H₄³⁺ as an even chain, lowest π state: a lower bound from the local energy, built term by term

An electron moves around these fixed nuclei, with positions (x, y, z) in bohr:
  1: charge 1 at (0, 0, −12)
  2: charge 1 at (0, 0, −4)
  3: charge 1 at (0, 0, 4)
  4: charge 1 at (0, 0, 12)
E is the lowest level that is odd in x. In atomic units, without the constant repulsion between the nuclei, H = −∇²/2 + V, where V is the sum over the nuclei of −(charge)/(distance from the nucleus). The lowest such state is χ = x times a positive function, as it has no nodes beyond those that its symmetry forces. Since ∇²χ = 0, ∇²(χf) = χΔf, where Δf = ∇²f + 2∇χ·∇f/χ.
A variational calculation with many Gaussians gives E ≈ −0.4308 (computed). The task is to prove a lower bound without a basis set.

Terms that are alike share a coefficient, and are written as sums:
  Σ is over all the nuclei
  Σ_A is over nuclei 1 and 4
  Σ_B is over nuclei 2 and 3
  Σ_K is over the pairs (1, 2) and (4, 3), 8.0 apart
  Σ_L is over the pair (2, 3), 8.0 apart
Inside a sum, a is the electron's distance from the first nucleus and b from the second. So |∇a| = 1 and Δa = 4/a, and c = ∇a·∇b is the cosine of the angle between the directions to the two nuclei. Also r² = x² + y² + z².

The local energy of φ = χ exp(−S) is
  W = Hφ/φ = V + ΔS/2 − |∇S|²/2.
For any state ψ of this symmetry, integration by parts gives ⟨ψ|H − W|ψ⟩ = ∫|∇ψ − ψ∇φ/φ|²/2 ≥ 0, so E ≥ inf W (Barta's inequality). Here S must be finite inside the region. It may have cusps, but no kink across a surface, which would add a delta function to W. W is concave in the coefficients of S, so optimizing them is a convex problem with one constraint for each configuration, and only a few constraints are active. Adding a multiple of f to S changes W at the rate Δf/2 − ∇S·∇f. It can raise the best bound by at most its coefficient times the sum of these rates, weighted by the active constraints' Lagrange multipliers. Limits are for ε → 0⁺. Where W diverges, the constraint is that its leading coefficient is not negative, and the rates are those of that coefficient. The rates use the printed coefficients. Multipliers and optimized values are only computed. The multipliers add up to 1, apart from those where W diverges, and negligible ones are left out. “Proved” means that W ≥ the bound was verified for all configurations by interval arithmetic on boxes, with 1/r as a coordinate far away, and with each pole bounded through its coefficient. Proved bounds are rounded down, and the gaps and their percentages come from the bounds and E as printed.

Start with S = α Σ_A(a) + β Σ_B(a), a product of orbitals on all the nuclei. W's poles at the nuclei must not be negative, so α ≥ 1/2 and β ≥ 1/2. But far away all the ∇a are parallel, so |∇S|² tends to at least 4, and the best bound is only −2. S needs each cusp only near its own nucleus.

Each new term comes from a scan of simple ones, with additive constants sized from the variational calculation. Every candidate in turn is added, with all the coefficients roughly optimized, and one is picked by how close its bound comes to the computed E, with a penalty for a long formula. The other candidates shown are sampled afterwards, favouring those that gain, but leaving out any that beat it or nearly tie. Pairs of the candidates shown are tried too, though some may be skipped. A pair is kept only if it looks clearly better than those tried that include the term picked and have no tiny coefficient. The search also tries dropping a term that it added earlier, or changing any additive constant in it. These tries are reported only when they are adopted.

Round 1. About 120 candidates are tried for a term γf, including these:
  f = ln(0.7 Σ_A(exp(−0.6a)) + Σ_B(exp(−0.6a))).
  f = ln(Σ(exp(−a))), for which, with m for the sum, ∇m = Σ((−exp(−a))∇a), Δm = Σ((1 − 4/a) exp(−a)) and Δf = Δm/m − |∇m|²/m².
  f = Σ_A(a²/(10 + a)), Δf = Σ_A(10/(10 + a) − 8a/(10 + a)² + 2a²/(10 + a)³).
  f = ln(Σ(1/(20 + a)⁴)), for which, with m for the sum, ∇m = Σ((−4/(20 + a)⁵)∇a), Δm = Σ(20/(20 + a)⁶ − 16/(a(20 + a)⁵)) and Δf = Δm/m − |∇m|²/m².
  f = ln(0.7 Σ_A(exp(−0.4a)) + Σ_B(exp(−0.4a))).
With all the coefficients optimized again:
  f | best γ | bound
  ln(0.7 Σ_A(exp(−0.6a)) + Σ_B(exp(−0.6a))) | −0.77 | −0.459
  ln(Σ(exp(−a))) | −0.40 | −0.513
  Σ_A(a²/(10 + a)) | −2.5 | −0.492
  ln(Σ(1/(20 + a)⁴)) | −4.7 | −0.458
  ln(0.7 Σ_A(exp(−0.4a)) + Σ_B(exp(−0.4a))) | −1.2 | −0.437
Keep ln(0.7 Σ_A(exp(−0.4a)) + Σ_B(exp(−0.4a))), so that S = α Σ_A(a) + β Σ_B(a) + γ ln(0.7 Σ_A(exp(−0.4a)) + Σ_B(exp(−0.4a))).
With γ = −1.2, β = 0.057 and α = 0.106, E ≥ −0.4379 is proved, which leaves a gap of 0.0071 to the computed E.
At the optimum, the active constraints are:
  (1) (2.9, 0, 0), 4.9 from nuclei 2 and 3: multiplier 0.58
  (2) (2.7, 0, 5.8), 3.2 from nucleus 3: multiplier 0.3
  (3) (0, 0, 15.4), 3.4 from nucleus 4: multiplier 0.12

Round 2. About 120 candidates are tried for a term δf, including these:
  f = Σ_K(a/(3 + b)), Δf = Σ_K(4/(a(3 + b)) − 4a/(b(3 + b)²) − 2c/(3 + b)² + 2a/(3 + b)³).
  f = Σ_L(1/(a² + b²)), Δf = Σ_L(−20/(a² + b²)² + 8a²/(a² + b²)³ + 8b²/(a² + b²)³ + 16abc/(a² + b²)³).
  f = Σ_K(1/(a² + b²)), Δf = Σ_K(−20/(a² + b²)² + 8a²/(a² + b²)³ + 8b²/(a² + b²)³ + 16abc/(a² + b²)³).
  f = ln(1.5 Σ_A(exp(−0.5a)) + Σ_B(exp(−0.5a))).
  f = Σ_K(ln(a² + b²)), Δf = Σ_K(20/(a² + b²) − 4a²/(a² + b²)² − 4b²/(a² + b²)² − 8abc/(a² + b²)²).
  f = ln(2 Σ_A(exp(−0.6a)) + Σ_B(exp(−0.6a))).
With all the coefficients optimized again:
  f | rates at (1), (2), (3) | weighted sum | best δ | bound
  Σ_K(a/(3 + b)) | −0.031, 0.082, −0.0024 | 0.0063 | no gain (meaning under about 1% of what is left to gain)
  Σ_L(1/(a² + b²)) | −0.0011, 0.00056, 0.00018 | −0.00045 | −0.69 | −0.4373
  Σ_K(1/(a² + b²)) | 0.000071, −0.0011, 0.0011 | −0.00016 | no gain
  ln(1.5 Σ_A(exp(−0.5a)) + Σ_B(exp(−0.5a))) | −0.0016, −0.010, 0.11 | 0.0093 | 0.49 | −0.4341
  Σ_K(ln(a² + b²)) | 0.025, 0.066, −0.18 | 0.013 | 0.034 | −0.4373
  ln(2 Σ_A(exp(−0.6a)) + Σ_B(exp(−0.6a))) | 0.016, −0.0048, 0.13 | 0.023 | 0.16 | −0.4347
Keep ln(1.5 Σ_A(exp(−0.5a)) + Σ_B(exp(−0.5a))), so that S = α Σ_A(a) + β Σ_B(a) + γ ln(0.7 Σ_A(exp(−0.4a)) + Σ_B(exp(−0.4a))) + δ ln(1.5 Σ_A(exp(−0.5a)) + Σ_B(exp(−0.5a))).
With δ = 0.5, γ = −1.87, β = 0.041 and α = 0.11, E ≥ −0.4342 is proved, which leaves a gap of 0.0034.
At the optimum, the active constraints are:
  (1) (3.55, 0, 4.02), 3.6 from nucleus 3: multiplier 0.92
  (2) (3.2, 0, 2), 3.8 from nucleus 3: multiplier 0.08
  (3) (ε, 0, 4), on nucleus 3: εW → 2β − 0.747γ − 0.956δ − 1 (to three digits), multiplier 0.022

Round 3. About 110 candidates are tried for a term ηf, including these:
  f = 1/Σ(a), for which, with m for the sum, ∇m = Σ((1)∇a), Δm = Σ(4/a) and Δf = 2|∇m|²/m³ − Δm/m².
  f = Σ_A(√(50 + a²)), Δf = Σ_A(5/√(50 + a²) − a²/((50 + a²)√(50 + a²))).
  f = Σ_K(1/(a² + b²)).
  f = Σ_L(1/(5 + ab)), Δf = Σ_L(−4a/(b(5 + ab)²) − 4b/(a(5 + ab)²) − 2c/(5 + ab)² + 2a²/(5 + ab)³ + 2b²/(5 + ab)³ + 4abc/(5 + ab)³).
  f = Σ_K(ln(a² + b²)).
  f = Σ_B(1/(20 + a²)), Δf = Σ_B(8a²/(20 + a²)³ − 10/(20 + a²)²).
With all the coefficients optimized again:
  f | rates at (1), (2), (3) | weighted sum | best η | bound
  1/Σ(a) | 0.00016, −0.00016, −0.0020 | 0.000090 | 7.3 | −0.4336
  Σ_A(√(50 + a²)) | 0.0052, 0.092, 0 | 0.012 | 0.10 | −0.4330
  Σ_K(1/(a² + b²)) | 0.00032, 0.00025, 0 | 0.00031 | 1.7 | −0.4335
  Σ_L(1/(5 + ab)) | 0.0024, 0.00089, −0.64 | −0.012 | −0.035 | −0.4339
  Σ_K(ln(a² + b²)) | −0.0089, 0.0063, 0 | −0.0077 | −0.069 | −0.4338
  Σ_B(1/(20 + a²)) | 0.00092, 0.0000041, 0 | 0.00085 | 1.9 | −0.4334
Keep Σ_A(√(50 + a²)), so that S = α Σ_A(a) + β Σ_B(a) + γ ln(0.7 Σ_A(exp(−0.4a)) + Σ_B(exp(−0.4a))) + δ ln(1.5 Σ_A(exp(−0.5a)) + Σ_B(exp(−0.5a))) + η Σ_A(√(50 + a²)).
With η = 0.1, δ = 0.53, γ = −1.941, β = 0.0282 and α = 0.043, E ≥ −0.4331 is proved, which leaves a gap of 0.0023.
At the optimum, the active constraints are:
  (1) (3.2, 0, 1.5), 4.1 from nucleus 3: multiplier 0.46
  (2) (4.4, 0, 4.4), 4.4 from nucleus 3: multiplier 0.29
  (3) (3.4, 0, 7.2), 4.7 from nucleus 3: multiplier 0.23
  (4) (0, 0, 20.1), 8.1 from nucleus 4: multiplier 0.02
  (5) (ε, 0, 4), on nucleus 3: εW → 2β − 0.747γ − 0.956δ − 1 (to three digits), multiplier 0.039

Round 4. About 100 candidates are tried for a term ζf, including these:
  f = Σ_B(ln(5 + a²)), Δf = Σ_B(10/(5 + a²) − 4a²/(5 + a²)²).
  f = z²/(20 + r²)², Δf = 2/(20 + r²)² − 36z²/(20 + r²)³ + 24r²z²/(20 + r²)⁴.
  f = Σ_K((a − b)³), Δf = Σ_K(−12a²/b + 48a + 12b²/a − 48b − 12ac + 12bc).
One more from the sample is left out, because its weighted sum of rates is unreliable.
With all the coefficients optimized again:
  f | rates at (1), (2), (3), (4), (5) | weighted sum | best ζ | bound
  Σ_B(ln(5 + a²)) | 0.034, −0.12, −0.11, −0.15, 0 | −0.047 | −0.013 | −0.43269
  z²/(20 + r²)² | 0.00063, 0.00022, 0.000054, 0.00014, 0 | 0.00037 | 1.6 | −0.43264
  Σ_K((a − b)³) | −13, 30, 6.2, 20, −380 | −10 | −0.000017 | −0.43290
Keep z²/(20 + r²)², so that S = α Σ_A(a) + β Σ_B(a) + γ ln(0.7 Σ_A(exp(−0.4a)) + Σ_B(exp(−0.4a))) + δ ln(1.5 Σ_A(exp(−0.5a)) + Σ_B(exp(−0.5a))) + η Σ_A(√(50 + a²)) + ζz²/(20 + r²)².
With ζ = 1.7, η = 0.11, δ = 0.48, γ = −1.884, β = 0.0256 and α = 0.036, E ≥ −0.43271 is proved, which leaves a gap of 0.0019.
At the optimum, the active constraints are:
  (1) (3.4, 0, 4.5), 3.4 from nucleus 3: multiplier 0.51
  (2) (3.1, 0, 2.2), 3.6 from nucleus 3: multiplier 0.39
  (3) (1.6, 0, 7.6), 3.9 from nucleus 3: multiplier 0.06
  (4) (0, 0, 20.7), 8.7 from nucleus 4: multiplier 0.04
  (5) (ε, 0, 4), on nucleus 3: εW → 2β − 0.747γ − 0.956δ − 1 (to three digits), multiplier 0.013

Round 5. About 100 candidates are tried for a term κf, including these:
  f = Σ_B(1/(5 + a²)), Δf = Σ_B(8a²/(5 + a²)³ − 10/(5 + a²)²).
  f = Σ_K(ln(20 + ab)), Δf = Σ_K(4a/(b(20 + ab)) + 4b/(a(20 + ab)) + 2c/(20 + ab) − a²/(20 + ab)² − b²/(20 + ab)² − 2abc/(20 + ab)²).
  f = Σ_L(ln(20 + (a − b)²)), Δf = Σ_L(8(a − b)/(a(20 + (a − b)²)) − 8(a − b)/(b(20 + (a − b)²)) + 4(1 − c)/(20 + (a − b)²) + 8(a − b)²(c − 1)/(20 + (a − b)²)²).
  f = z²/√(20 + r²), Δf = −9z²/((20 + r²)√(20 + r²)) + 3r²z²/((20 + r²)²√(20 + r²)) + 2/√(20 + r²).
  f = Σ_B(1/(20 + a²)).
With all the coefficients optimized again:
  f | rates at (1), (2), (3), (4), (5) | weighted sum | best κ | bound
  Σ_B(1/(5 + a²)) | 0.0069, 0.0038, 0.0032, 0.00044, 0 | 0.0052 | 0.12 | −0.43237
  Σ_K(ln(20 + ab)) | −0.027, 0.019, 0.027, −0.16, 0.80 | −0.00074 | no gain
  Σ_L(ln(20 + (a − b)²)) | −0.031, 0.027, −0.057, −0.0074, −0.38 | −0.014 | −0.044 | −0.43232
  z²/√(20 + r²) | −0.085, 0.17, −0.48, −0.94, 0 | −0.043 | −0.0039 | −0.43253
  Σ_B(1/(20 + a²)) | 0.00083, −0.00019, 0.00020, 0.00040, 0 | 0.00038 | 0.40 | −0.43255
Keep Σ_L(ln(20 + (a − b)²)), so that S = α Σ_A(a) + β Σ_B(a) + γ ln(0.7 Σ_A(exp(−0.4a)) + Σ_B(exp(−0.4a))) + δ ln(1.5 Σ_A(exp(−0.5a)) + Σ_B(exp(−0.5a))) + η Σ_A(√(50 + a²)) + ζz²/(20 + r²)² + κ Σ_L(ln(20 + (a − b)²)).
With κ = −0.044, ζ = 4, η = 0.09, δ = 0.52, γ = −1.903, β = 0.0345 and α = 0.049, E ≥ −0.43237 is proved, which leaves a gap of 0.0016.

In all, S = 0.049 Σ_A(a) + 0.0345 Σ_B(a) − 1.903 ln(0.7 Σ_A(exp(−0.4a)) + Σ_B(exp(−0.4a))) + 0.52 ln(1.5 Σ_A(exp(−0.5a)) + Σ_B(exp(−0.5a))) + 0.09 Σ_A(√(50 + a²)) + 4z²/(20 + r²)² − 0.044 Σ_L(ln(20 + (a − b)²))
gives E ≥ −0.43237. The gap is 0.36% of the binding energy, −E.